30 free fermions in a polyomino of 14 squares

· · · A · ·
· · B C · ·
D E F G H I
J K L M · ·
N · · · · ·

A to N are unit squares. Spinless fermions fill the lowest 30 levels λₙ of the continuum −∇² in their union, which has hard walls. Bound each level and the total energy. Which level is sin πx sin πy?

Bounds are rounded outwards (lower ones down, upper ones up). Gaps and percentages come from the printed bounds.

With area 14, the Li–Yau bound on the sum is 2π×30²/14 ≥ 403.9. Cutting the region into rectangles, and freeing each side that isn't entirely wall, lowers every level. A rectangle's levels are π² times the sum of (half-waves/length)² along x and y:

piece | size | hard on | levels/π²
A | 1×1 | left, right, top | 1 + (1/2)² = 5/4; too high: 1 + (3/2)² = 13/4
BC | 2×1 | left, right | (1/2)² + 0 = 1/4; 1 + 0 = 1; (1/2)² + 1 = 5/4; 1 + 1 = 2; (3/2)² + 0 = 9/4; too high: (3/2)² + 1 = 13/4
DJN | 1×3 | left, bottom, top | (1/2)² + (1/3)² = 13/36; (1/2)² + (2/3)² = 25/36; (1/2)² + 1 = 5/4; (1/2)² + (4/3)² = 73/36; (3/2)² + (1/3)² = 85/36; (3/2)² + (2/3)² = 97/36; too high: (1/2)² + (5/3)² = 109/36
EFGKLM | 3×2 | bottom | 0 + (1/4)² = 1/16; (1/3)² + (1/4)² = 25/144; (2/3)² + (1/4)² = 73/144; 0 + (3/4)² = 9/16; (1/3)² + (3/4)² = 97/144; (2/3)² + (3/4)² = 145/144; 1 + (1/4)² = 17/16; 0 + (5/4)² = 25/16; 1 + (3/4)² = 25/16; (1/3)² + (5/4)² = 241/144; (4/3)² + (1/4)² = 265/144; (2/3)² + (5/4)² = 289/144; (4/3)² + (3/4)² = 337/144; 1 + (5/4)² = 41/16; (5/3)² + (1/4)² = 409/144; too high: 0 + (7/4)² = 49/16
HI | 2×1 | right, bottom, top | (1/4)² + 1 = 17/16; (3/4)² + 1 = 25/16; (5/4)² + 1 = 41/16; too high: (1/4)² + 2² = 65/16

Hard partitions raise every level:

piece | size | levels/π²
A, N | 1×1 | 1 + 1 = 2; too high: 1 + 2² = 5
BCFGLM | 2×3 | (1/2)² + (1/3)² = 13/36; (1/2)² + (2/3)² = 25/36; 1 + (1/3)² = 10/9; (1/2)² + 1 = 5/4; 1 + (2/3)² = 13/9; 1 + 1 = 2; (1/2)² + (4/3)² = 73/36; (3/2)² + (1/3)² = 85/36; (3/2)² + (2/3)² = 97/36; 1 + (4/3)² = 25/9; (1/2)² + (5/3)² = 109/36; (3/2)² + 1 = 13/4; 1 + (5/3)² = 34/9; (3/2)² + (4/3)² = 145/36; 2² + (1/3)² = 37/9; (1/2)² + 2² = 17/4; too high: 2² + (2/3)² = 40/9
DEJK | 2×2 | (1/2)² + (1/2)² = 1/2; (1/2)² + 1 = 5/4; 1 + (1/2)² = 5/4; 1 + 1 = 2; (1/2)² + (3/2)² = 5/2; (3/2)² + (1/2)² = 5/2; 1 + (3/2)² = 13/4; (3/2)² + 1 = 13/4; (1/2)² + 2² = 17/4; 2² + (1/2)² = 17/4; too high: (3/2)² + (3/2)² = 9/2
HI | 2×1 | (1/2)² + 1 = 5/4; 1 + 1 = 2; (3/2)² + 1 = 13/4; (1/2)² + 2² = 17/4; too high: 1 + 2² = 5

Crouzeix–Raviart levels μₙ on triangles of diameter at most h give 1/λₙ ≤ 1/μₙ + (0.1893h)² (Liu). This proves λ₃₃ ≥ 39.4, which lets the Lehmann–Goerisch method turn 32 piecewise polynomial Ritz functions into lower bounds. Level by level, there are four lower bounds and two upper ones:

n | ≥ cut | ≥ enclosing 6×5 box | ≥ Liu | ≥ Lehmann | ≤ Ritz | ≤ partitioned
1 | 0.61 | 0.66 | 2.39 | 2.4099 | 2.4100 | 3.57
2 | 1.71 | 1.49 | 3.96 | 3.9806 | 3.9807 | 4.94
3 | 2.46 | 1.85 | 5.99 | 6.0186 | 6.0187 | 6.86
4 | 3.56 | 2.67 | 7.16 | 7.2175 | 7.2176 | 10.97
5 | 5.00 | 2.86 | 9.63 | 9.7102 | 9.7103 | 12.34
6 | 5.55 | 3.82 | 9.67 | 9.7532 | 9.7533 | 12.34
7 | 6.64 | 4.04 | 10.63 | 10.7052 | 10.7053 | 12.34
8 | 6.85 | 4.64 | 12.00 | 12.0659 | 12.0660 | 12.34
9 | 9.86 | 4.78 | 12.89 | 12.9695 | 12.9696 | 14.26
10 | 9.93 | 5.96 | 13.20 | 13.2909 | 13.2910 | 19.74
11 | 10.48 | 6.02 | 14.56 | 14.6562 | 14.6563 | 19.74
12 | 10.48 | 6.59 | 15.54 | 15.6697 | 15.6698 | 19.74
13 | 12.33 | 7.24 | 16.87 | 16.9863 | 16.9864 | 19.74
14 | 12.33 | 7.41 | 18.08 | 18.2245 | 18.2246 | 19.74
15 | 12.33 | 7.93 | 19.21 | 19.4066 | 19.4068 | 20.02
16 | 15.42 | 8.43 | 19.60 | 19.7392 | 19.7393 | 23.31
17 | 15.42 | 8.78 | 21.49 | 21.7134 | 21.7135 | 24.68
18 | 15.42 | 10.14 | 22.33 | 22.5757 | 22.5759 | 24.68
19 | 16.51 | 10.26 | 23.89 | 24.1484 | 24.1487 | 26.60
20 | 18.16 | 10.40 | 24.28 | 24.5640 | 24.5642 | 27.42
21 | 19.73 | 10.70 | 26.01 | 26.3007 | 26.3010 | 29.89
22 | 19.80 | 10.96 | 26.27 | 26.6070 | 26.6073 | 32.08
23 | 20.01 | 11.44 | 27.64 | 27.9562 | 27.9567 | 32.08
24 | 22.20 | 12.33 | 28.07 | 28.4501 | 28.4504 | 32.08
25 | 23.09 | 13.17 | 30.32 | 30.7020 | 30.7028 | 32.08
26 | 23.30 | 13.42 | 31.75 | 32.2118 | 32.2129 | 37.29
27 | 25.29 | 13.82 | 32.02 | 32.4424 | 32.4438 | 39.76
28 | 25.29 | 14.25 | 33.86 | 34.3438 | 34.3462 | 40.58
29 | 26.59 | 14.48 | 34.90 | 35.4830 | 35.4868 | 41.95
30 | 28.03 | 15.01 | 35.64 | 36.2679 | 36.2725 | 41.95

Below, bracketing sums the cut and partitioned columns, and the finer Liu row and the last row sum theirs. The other rows are separate runs. Rows with a polynomial degree use Lehmann–Goerisch and Ritz, on meshes that are plain or graded towards the re-entrant corners. Liu's totals are compared with the last upper bound.

method | size | total ≥ | total ≤ | gap/upper | time
bracketing | 5 and 5 pieces | 424 | 696 | 39% | –
Liu, h = 0.35 | 628 edges | 511.0 | – | 14% | 0.1 s
Liu, h = 0.088 | 10576 edges | 589.8 | – | 1.1% | 2.5 s
degree 2 | 181 functions | no bound, as Ritz value 32 is 42.60 | 631.0 | – | 20 ms
degree 3 | 439 functions | 561 | 600 | 6.5% | 70 ms
degree 3, graded | 949 functions | 577 | 599 | 3.7% | 0.1 s
degree 5, graded | 4191 functions | 596.570 | 596.589 | 0.0032% | 0.5 s

The function sin πx sin πy vanishes on every grid line, so 2π² = 19.739… is an exact level. Only the enclosure of λ₁₆ contains it, so it is that level, and simple. It has 14 nodal domains, where Courant's theorem allows 16.